The double occupancy of C3 in 2-aminophenol from density matrices under an energy cap

2-Aminophenol, C₆H₇NO, is the planar ring C(OH)–C(NH₂)–CH–CH–CH–CH, numbered 1 to 6 in that order, with O7 on C1 and N8 on C2. The ring atoms lie on a circle in the yz plane, with z pointing from its centre to C1 and numbers increasing from +z towards +y, and outside bonds are radial (120° angles within substituents, O–H turned towards the next ring atom). It has C1–C2 = 1.43, C2–C3 = 1.40, C3–C4 = 1.40, C4–C5 = 1.40, C5–C6 = 1.40, C6–C1 = 1.39, C1–O7 = 1.36, C2–N8 = 1.39, O–H = 0.97, N–H = 1.01 and C–H = 1.09 Å. Ĥ is the Coulomb Hamiltonian of 10 π electrons (48 more are frozen) in 8 orbitals: π₁² π₂² π₃² π₄² π₅² of Hartree–Fock (RHF) in cc-pVDZ, and the 3 virtual π combinations closest to the STO-3G space. Its rounded integrals define a finite-basis problem, not the continuum one. Energies are in mEh, with totals counted from E(RHF) = −360.604 Eh. The Fock levels are π₁ −589 (55% on O7), π₂ −505 (35% on N8), π₃ −439 (32% on N8), π₄ −318 (31% each on C3 and C6), π₅ −273 (22% on C5), π₆ 251 (28% each on C3 and C6), π₇ 260 (32% on C2) and π₈ 476 (17% each on C1 and C2). Percentages are uncertified weights of orbitals on atoms and, below, of vectors in excitations i → a of the RHF determinant (only the largest are listed).

ψ is the lowest of 1176 ¹A′ states (in Cs), and A is the double occupancy of C3, n↑n↓ in its atomic π orbital. Operators are projected on these states. Atomic orbitals are the valence STO-3G functions, projected on the active orbitals and Löwdin-orthogonalized. Enclose ⟨A⟩ in ψ by semidefinite programs over the 1108 elements of the one- and two-electron density matrices, given the electron number N, the spin S and an upper bound U on the energy. Bounds are rounded outwards. Widths are taken from the printed bounds; other table entries, intermediate steps and diagnostics use unrounded values.

On the ¹A′ states, verified factorizations give A₋ = 0 ≤ A ≤ A₊ = 1. Every state has ⟨O†O⟩ ≥ 0 for O ~ aa (D), a†a† (Q) and a†a (G), and ⟨O†O + OO†⟩ ≥ 0 for aaa (T1). For O ~ a†a that keep its spin and spatial symmetry, the eigenstate ψ also obeys 28 Brillouin equations ⟨[Ĥ, O]⟩ = 0 (B) and, being the lowest, stability, ⟨[O†, [Ĥ, O]]⟩ ≥ 0 (St). So ⟨A⟩ lies between the extremes of A over all density matrices that pass these tests and have ⟨Ĥ⟩ ≤ U; no gap is needed. With U = −65.90, from full CI, verified dual solutions give these intervals, whose widths are in units of 0.0714, the distance from RHF's 0.2977 to the uncertified true 0.2263:
conditions | largest block | seconds | energy ≥ | ⟨A⟩ | width
D and occupations ≤ 2 | 36 | 2.1 | −3542 | [A₋, 3.01] | 42
DQ | 36 | 4.1 | −288 | [A₋, 0.62] | 8.7
DQG | 64 | 10 | −77 | [0.11, 0.35] | 3.4
DQG + B | 64 | 11 | −77 | [0.15, 0.29] | 2.0
DQG + T1 | 168 | 38 | −68.5 | [0.16, 0.29] | 1.8
DQG + T1 + B | 168 | 40 | −68.5 | [0.192, 0.256] | 0.90

B removes 42% of the DQG width. It cannot raise the energy bound, since the relaxed set is closed under orbital rotations. T1 takes the distance from that bound to U from 11.1 to 2.6, for which a square-root law predicts a width of 0.24×√(2.6/11.1) ≈ 0.1; it is 0.13. Keeping occupations between 0 and 2, DQG + B gives [0.13, 0.30] without D, [0.12, 0.31] without Q and [A₋, 0.52] without G.

On states of this N and S, with the squares O†O sorted by O's spin, the DQG certificates read, with rounded multipliers, A − 0.11 ⪰ 0.00411(U − Ĥ) + squares, whose mean in ψ includes 30% from singlet D, 29% from singlet G and 24% from triplet G; and 0.35 − A ⪰ 0.00625(U − Ĥ) + squares, whose mean in ψ includes 39% from triplet G, 32% from singlet G and 15% from singlet Q. DQG's extreme one-electron density matrices (uncertified) differ most in:
element | at the minimum | in ψ | at the maximum
π₄–π₆ | 0.108 | 0.005 | −0.111
π₅–π₆ | 0.053 | 0.0001 | −0.056
π₄–π₈ | 0.048 | 0.004 | −0.055
π₂–π₆ | 0.051 | 0.002 | −0.047
The minimum has |⟨[Ĥ, O]⟩| = 110 for the rotation of π₄ into π₆, and a violated doublet T1 condition, led by a(π₄) a(π₄) a(π₆). The maximum has |⟨[Ĥ, O]⟩| = 110 for the rotation of π₄ into π₆, and a violated doublet T1 condition, led by a(π₄) a(π₄) a(π₈).

Looser caps give these intervals, beside the extremes over genuine states under the same cap:
cap U | all ¹A′ states (uncertified) | DQG | DQG + B | DQG + B + St
none | – | [A₋, A₊] | [A₋, A₊] | [A₋, 0.78]
0 (RHF) | [0.02, 0.57] | [0.00, 0.59] | [0.06, 0.42] | [0.06, 0.40]
−62.1 (CISD) | [0.16, 0.30] | [0.09, 0.37] | [0.14, 0.30] | [0.14, 0.30]
−65.90 (full CI) | [0.2226, 0.2301] | [0.11, 0.35] | [0.15, 0.29] | [0.15, 0.29]

Under the RHF cap, DQG + B gives a narrower interval than perfect knowledge of which density matrices belong to states would. With no cap, B and St leave 78% of DQG's interval, and B alone 100%. The RHF value, 0.2977, is first excluded by DQG + B, and DQG + T1 + B proves that correlation in this space lowers ⟨A⟩ by 0.041 to 0.106.